Moment hierarchy for the spin-1/2 Heisenberg model on a 1/2-depleted face-centred cubic lattice, J = (−0.6, 1, 1)

Spins 1/2 sit on an infinite face-centred cubic lattice with 1/2 of its sites removed. Its 3D cell has four sites (A1, A2, B1, B2), and B1(0,0,1) is B1 shifted by (0,0,1) cells. Each cell's eleven bonds form three symmetry classes:
class 1, J₁ = −0.6: A1–B1, A1–B1(0,0,1), A1–B2, A1–B2(−1,0,0), A2–B1, A2–B1(1,0,0), A2–B2, A2–B2(0,0,−1) (making sheets)
class 2, J₂ = 1: B1–B2(−1,1,0) (making dimers)
class 3, J₃ = 1: A1–A2, A1–A2(−1,0,1) (making chains)
H = Σ J Sᵢ·Sⱼ counts each bond once, with ħ = 1. Bound the ground-state energy per site, e.

Bounds and proved ranges are rounded outwards (lower ends down, upper ends up), and a tiny safety margin can shift even round values. Gaps and percentages come from the printed numbers.

Let c₁, c₂, c₃ be the means of ⟨S·S⟩ over each class. Then e = −1.2 c₁ + 0.25 c₂ + 0.5 c₃. Adding angular momenta shows −c₁ ≥ −1/4 on a bond, c₂ ≥ −3/4 on a bond and 2c₃ ≥ −1 on a two-arm star (A1, A2, A2(−1,0,1)). Multiplying by 1.2, 0.25 and 0.25 and summing gives e ≥ −0.7375.

Any state bounds e from above. These repeat a unit along the given cell vectors, perhaps with commuting or disjoint gates on top, so that interval arithmetic can evaluate them on the infinite lattice.
optimized unit | repeated by | e ≤
eight unentangled spins | (1,0,0) (1,−2,−1) (0,0,1) | −0.2774
eight spins with 22 commuting gates exp(−iθSᶻSᶻ), one a bond, in local axes | (1,0,0) (1,−2,−1) (0,0,1) | −0.3955
one 16-site and two 2-site clusters | (2,0,−1) (1,−1,−2) (0,1,−1) | −0.4039
one 16-site cluster joined by one 4-site gate | (2,0,0) (1,−1,−2) (0,1,0) | −0.4111

The matrix ⟨P†Q⟩ over any list of operators is positive semidefinite in every state. A ground state averaged over symmetries keeps its energy, so entries can be equated under translations and 8 point operations, and many vanish or coincide by spin symmetries and time reversal. Optimizing over the remaining entries, or moments, is a semidefinite program, whose dual certificate is verified in interval arithmetic. Lists are centred on A1 and B1, with 1 included, and reach is the sum of an operator's sites' distances from the centre, in bonds. For example, with A1, B1, A2 as sites 0 to 2, the matrix's real part, summed over components, includes
P \ Q | S₀ | S₁ | S₂ | iS₀×S₁ | iS₀×S₂
S₀ | 3/4 | c₁ | c₃ | −c₁ | −c₃
S₁ | c₁ | 3/4 | c₁ | c₁ | 0
S₂ | c₃ | c₁ | 3/4 | 0 | c₃
iS₀×S₁ | −c₁ | c₁ | 0 | 3/8 − (1/2)c₁ | (1/2)c₁
iS₀×S₂ | −c₃ | 0 | c₃ | (1/2)c₁ | 3/8 − (1/2)c₃

rung | operators added (how many at each centre) | moments | e ≥ | relative gap to −0.4111 | uncertified c₁, c₂, c₃ | seconds
1 | Sᵢ to reach 1 (7+6) | 11 | −0.8326 | 103% | 0.45, −0.75, −0.21 | <0.1
2 | Sᵢ to reach 3 (59+56) | 138 | −0.8326 | 103% | 0.45, −0.75, −0.21 | <0.1
3 | Sᵢ·Sⱼ on bonds to reach 4 (40+37) | 280 | −0.5222 | 27% | 0.05, −0.74, −0.57 | 0.1
4 | Sᵢ×Sⱼ on bonds to reach 3 (28+27) | 457 | −0.4648 | 13% | 0.07, −0.66, −0.43 | 0.2
5 | rank-2 SᵢSⱼ on bonds to reach 3 (28+27) | 457 | −0.4648 | 13% | 0.07, −0.66, −0.43 | 0.2
6 | products of spins two steps apart to reach 2 (81+72) | 1025 | −0.4584 | 12% | 0.06, −0.67, −0.43 | 0.7
7 | three-spin products to reach 2 (60+40) | 1373 | −0.4529 | 10% | 0.05, −0.69, −0.43 | 1
8 | Sᵢ to reach 4 (123+118); Sᵢ×Sⱼ on bonds to reach 4 (40+37); rank-2 SᵢSⱼ on bonds to reach 4 (40+37); products of spins two steps apart to reach 3 (165+120); three-spin products to reach 3 (140+120) | 4387 | −0.4471 | 8.8% | 0.05, −0.69, −0.43 | 21
Rank 2 is the symmetric traceless part of the tensor product, and pairs two steps apart get all three products. Three-spin products live on connected triples, as Sᵢ(Sⱼ·Sₖ) and Sᵢ·(Sⱼ×Sₖ). The levels of a two-arm star require 2c₃ ≥ −1, but rung 3 has −1.14. Rung 4 has −0.86.

Starting from rung 7's −0.4529, each group of operators is either dropped or extended by one shell, and the extensions' gains were used to choose rung 8:
operators | e ≥ if dropped | next reach (how many) | moments | e ≥ if extended
Sᵢ | −0.4655 | 4 (123+118) | 2546 | −0.4516
Sᵢ·Sⱼ on bonds | −0.4531 | 5 (86+85) | 1928 | −0.4524
Sᵢ×Sⱼ on bonds | −0.4637 | 4 (40+37) | 1618 | −0.4526
rank-2 SᵢSⱼ on bonds | −0.4529 | 4 (40+37) | 1618 | −0.4529
products of spins two steps apart | −0.4569 | 3 (165+120) | 2101 | −0.4520
three-spin products | −0.4584 | 3 (140+120) | 1953 | −0.4491
Dropping Sᵢ costs most, 0.0126 or 30% of that rung's gap. Of the extensions that were run, that of three-spin products gains most, 0.0038 or 9.1% of that rung's gap. Adding Sᵢ·Sⱼ on bonds gained 0.3104 at first, but only 0.0002 of that is lost by dropping them now.

Rung 8 raises the −0.7375 worked out above to −0.4471, with a separate certificate that isn't printed. So −0.4471 ≤ e ≤ −0.4111, which is 0.1337 to 0.1697 below the unentangled state's −0.2774. Diagonalizing 20 sites with periods (1,1,−1) (1,0,1) (1,−1,−2) gives an uncertified −0.4388. Minimizing and maximizing a mean under rung 7 and e ≤ −0.4111 bounds it too.
symmetry-averaged mean | rung 8, uncertified | best trial state | proved range
c₁ | 0.050 | 0.008 | −0.008 to 0.121
c₂ | −0.690 | −0.742 | ≤ −0.450
c₃ | −0.428 | −0.433 | −0.468 to −0.238
S·S on A1–A2(−1,0,0) (2 steps) | 0.012 | not run | −0.316 to 0.246
S·S on A1–A1(1,0,0) (2 steps) | 0.021 | not run | −0.290 to 0.236
S·S on A1–A2(0,−1,0) (3 steps) | −0.045 | not run | ≥ −0.514
S·S on A1–A1(0,1,0) (3 steps) | −0.003 | not run | not run
S·S on A1–B2(0,−1,0) (4 steps) | −0.027 | not run | not run

At other values of J₁, rung 7 and a state with commuting gates, its repeating unit and angles chosen afresh for each row, give these bounds, beside the rung's uncertified means:
J₁ | e ≥ | e ≤ | relative gap | c₁ | c₂ | c₃ | S·S on A1–A2(−1,0,0)
−1.2 | −0.5642 | −0.5503 | 2.5% | 0.23 | −0.43 | 0.18 | 0.23
−1 | −0.5114 | −0.4537 | 13% | 0.09 | −0.61 | −0.35 | 0.07
−0.8 | −0.4782 | −0.4008 | 19% | 0.07 | −0.65 | −0.40 | 0.04
−0.4 | −0.4353 | −0.3922 | 11% | 0.03 | −0.72 | −0.45 | 0.01
−0.2 | −0.4250 | −0.3903 | 8.9% | 0.02 | −0.74 | −0.46 | 0.01
0.2 | −0.4254 | −0.3903 | 9.0% | −0.02 | −0.74 | −0.46 | 0.01